A ±J spin glass on the two-leg ladder, repeating every 18 sites

The infinite two-leg ladder consists of the integer points (x, y) with y = 0 or 1, with metric R² = x² + y². Spins σ = ±1 have H = −Σ J σσ′, with bonds on the pairs at R² = 1. The couplings have period (9,0). A cell's sites are a (0,0), b (1,0), c (2,0), d (3,0), e (4,0), f (5,0), g (6,0), h (7,0), i (8,0), j (0,1), k (1,1), l (2,1), m (3,1), n (4,1), o (5,1), p (6,1), q (7,1), r (8,1). Two letters name a bond, which may cross into the next cell. Unless listed, J = 1.

Sample 1: J = −1 on aj, bc, cd, dm, ef, fo, hq, jk, lm, mn, op, qr.
Sample 2: J = −1 on jk, no, pq.
Sample 3: J = −1 on ai, aj, bc, cl, dm, gp, jr, lm, no.
Sample 4: J = −1 on ai, bc, cl, de, en, fg, fo, hi, kl, mn.

Bound each sample's ground-state energy per cell, E₀, over all configurations of the infinite lattice.

Per cell, E = −S + 2W, where S is the sum of the strengths |J|, and W is that sum over the broken (positive) terms. A loop with a negative product of J is frustrated: it must break a bond. If such loops are weighted so that those through each term add to at most its strength, their total weight is at most W. Those tried here repeat no letter, and loops must close in the infinite lattice.

Sample 1 has S = 27. Its shortest candidates have 4 terms (airj, bclk, cdml, ghqp), and the best weights give W ≥ 3.
The certificate puts weight 1 on airj, bclk, ghqp. So E₀ ≥ −27 + 2·3 = −21.
Setting σ = −1 only on c, f, g, j, m, p, q breaks cl, gh, jr, so W = 3 and E₀ = −21. A ground state can break terms with spare strength only at zero density, and here these are ab, cd, de, dm, ef, en, fg, fo, hi, jk, lm, mn, no, op, qr.

Sample 2 has S = 27. Its shortest candidates have 4 terms (abkj, efon, ghqp), and the best weights give W ≥ 3.
The certificate puts weight 1 on abkj, efon, ghqp. So E₀ ≥ −27 + 2·3 = −21.
Setting σ = +1 on the whole cell breaks jk, no, pq, so W = 3 and E₀ = −21. Strength is spare on ai, bc, cd, cl, de, dm, fg, hi, ir, jr, kl, lm, mn, op, qr.

Sample 3 has S = 27. Its shortest candidates have 4 terms (abkj, airj, cdml, denm, efon, fgpo, ghqp), and the best weights give W ≥ 4.
The certificate puts weight 1 on abkj, cdml, efon, ghqp. So E₀ ≥ −27 + 2·4 = −19.
Setting σ = −1 only on a, b, j, k, l, m, n breaks aj, en, gp, lm, so W = 4 and E₀ = −19. Strength is spare on ai, bc, de, fg, hi, ir, jr, kl, mn, op, qr.

Sample 4 has S = 27. Its shortest candidates have 4 terms (airj, bclk, cdml, denm, hirq), and the best weights give W ≥ 3.
The certificate puts weight 1 on bclk, denm, hirq. So E₀ ≥ −27 + 2·3 = −21.
Setting σ = +1 only on e, f, i, l, m breaks bc, dm, ir, so W = 3 and E₀ = −21. Strength is spare on ab, ai, aj, cd, ef, fg, fo, gh, gp, jk, jr, lm, no, op, pq.

All this took 0.1 s.